The order of the low levels of LiHeH⁴⁺ (isosceles triangle with apex angle 120°, R = 2 bohr)

Two electrons move in the continuum around fixed nuclei: Li and He are each a distance R from H, at an angle of 120°, where R = 2. In atomic units Ĥ = h₁ + h₂ + 1/r₁₂, with h = −∇²/2 − 3/r_Li − 1/r_H − 2/r_He. Energies omit the nuclear repulsion, 2/2 + 3/2 + 6/3.464 ≈ 4.232. The point group is Cs, with Li at (1.45, 0, 0), H at (−0.38, −0.79, 0) and He at (−1.99, 0.40, 0). Levels are numbered 1¹A′, 2¹A′, … in each sector. How much of their order can be proved?

Bounds are rounded outwards (lower ones down, upper ones up). Gaps come from the printed numbers.

The states of h below −1.14 are counted by the eigenvalues above 1 of its Birman–Schwinger kernel. Expanding that in 1518 Sturmians, with a bound on the rest, shows that eigenvalue number 18 is at most 0.968, so there are only 17: 12×a′ + 5×a″. Gaussian orbitals |i⟩ approximate those, and 6×a′ + 2×a″ more allow for correlation. Bounds on their residuals prove h ≥ Σ eᵢ|i⟩⟨i| − 1.14(1 − P), where P projects on all 25. These are the main ones used below, with their radius about the centre of charge, their mean inverse distance from each kind of centre (which shows where they sit) and their e:

orbital | √⟨r²⟩ | ⟨1/r_Li⟩ | ⟨1/r_H⟩ | ⟨1/r_He⟩ | e
1a′ | 1.54 | 2.99 | 0.51 | 0.29 | −5.586
2a′ | 2.02 | 0.32 | 0.60 | 1.83 | −3.425
3a′ | 1.49 | 0.64 | 1.14 | 0.68 | −2.794
4a′ | 1.90 | 0.72 | 0.53 | 0.37 | −2.206
1a″ | 2.0 | 0.73 | 0.52 | 0.33 | −2.181
6a′ | 2.1 | 0.60 | 0.69 | 0.49 | −1.873

Without repulsion a configuration has its bare energy, the sum of its e. A state with an electron outside P is only known to lie above −5.586 − 1.14 = −6.726, a ceiling on every bound from these orbitals. Bazley's projection restores part of the repulsion: by Cauchy–Schwarz, 1/r₁₂ is at least the operator that is (Q r₁₂ Q)⁻¹ on a set Q of configurations and 0 elsewhere, so that replacement lowers every level. Here Q holds all 625 products, and the true Ĥ in the same space gives upper bounds (23 s). Each gap is relative to the level's distance below the one-electron ion at −5.582.

level | leading configuration (uncertified) | its bare energy | lower | upper | gap
1¹A′ | (1a′)² 96% | −5.586 − 5.586 = −11.172 | −9.612 | −9.440 | 4.5%
1³A′ | 1a′ 2a′ 99% | −5.586 − 3.425 = −9.011 | −8.699 | −8.692 | 0.23%
2¹A′ | 1a′ 2a′ 98% | −5.586 − 3.425 = −9.011 | −8.697 | −8.689 | 0.26%
2³A′ | 1a′ 3a′ 96% | −5.586 − 2.794 = −8.380 | −7.853 | −7.839 | 0.62%
3¹A′ | 1a′ 3a′ 92% | −5.586 − 2.794 = −8.380 | −7.810 | −7.780 | 1.4%
3³A′ | 1a′ 4a′ 82% | −5.586 − 2.206 = −7.792 | −7.233 | −7.217 | 0.98%
1³A″ | 1a′ 1a″ 79% | −5.586 − 2.181 = −7.767 | −7.207 | −7.192 | 0.93%
4¹A′ | 1a′ 4a′ 75% | −5.586 − 2.206 = −7.792 | −7.207 | −7.183 | 1.5%
1¹A″ | 1a′ 1a″ 70% | −5.586 − 2.181 = −7.767 | −7.187 | −7.168 | 1.2%
4³A′ | 1a′ 6a′ 54% | −5.586 − 1.873 = −7.459 | −6.988 | −6.961 | 2.0%

The same calculation puts every other level at −6.950 or above, so exactly 5·1 + 5·3 = 20 states lie lower, counting each level's spin and spatial degeneracy. The proved order is 1¹A′ < {1³A′, 2¹A′} < 2³A′ < 3¹A′ < 3³A′ < {1³A″, 4¹A′, 1¹A″} < 4³A′, with chains of overlapping enclosures in braces. Within braces, 1³A″ lies below 1¹A″.

Separate Temple–Lehmann bounds with correlated Gaussians narrow 1¹A′ to [−9.4549902, −9.4549694], 1³A′ to [−8.6930412, −8.6929819], 2¹A′ to [−8.69047, −8.69026] and 1³A″ to [−7.19625, −7.19476]. That sharpens the order to 1¹A′ < 1³A′ < 2¹A′ < 2³A′ < 3¹A′ < 3³A′ < {4¹A′, 1³A″, 1¹A″} < 4³A′. Within braces, 1³A″ lies below 1¹A″.

Where one configuration makes up at least half of both a triplet and a singlet of the same symmetry, the best of these enclosures test Hund's rule. The means are those of the pure configuration in each spin:

configuration | levels | ⟨r₁₂⟩ | ⟨1/r₁₂⟩ | singlet − triplet | lower level
1a′ 2a′ | 1³A′, 2¹A′ | 3.30, 3.30 | 0.322, 0.327 | [0.0025119, 0.0027812] | triplet
1a′ 3a′ | 2³A′, 3¹A′ | 2.14, 2.09 | 0.561, 0.642 | [0.029, 0.073] | triplet
1a′ 4a′ | 3³A′, 4¹A′ | 1.86, 1.78 | 0.654, 0.748 | [0.010, 0.050] | triplet
1a′ 1a″ | 1³A″, 1¹A″ | 1.83, 1.75 | 0.663, 0.758 | [0.00776, 0.02825] | triplet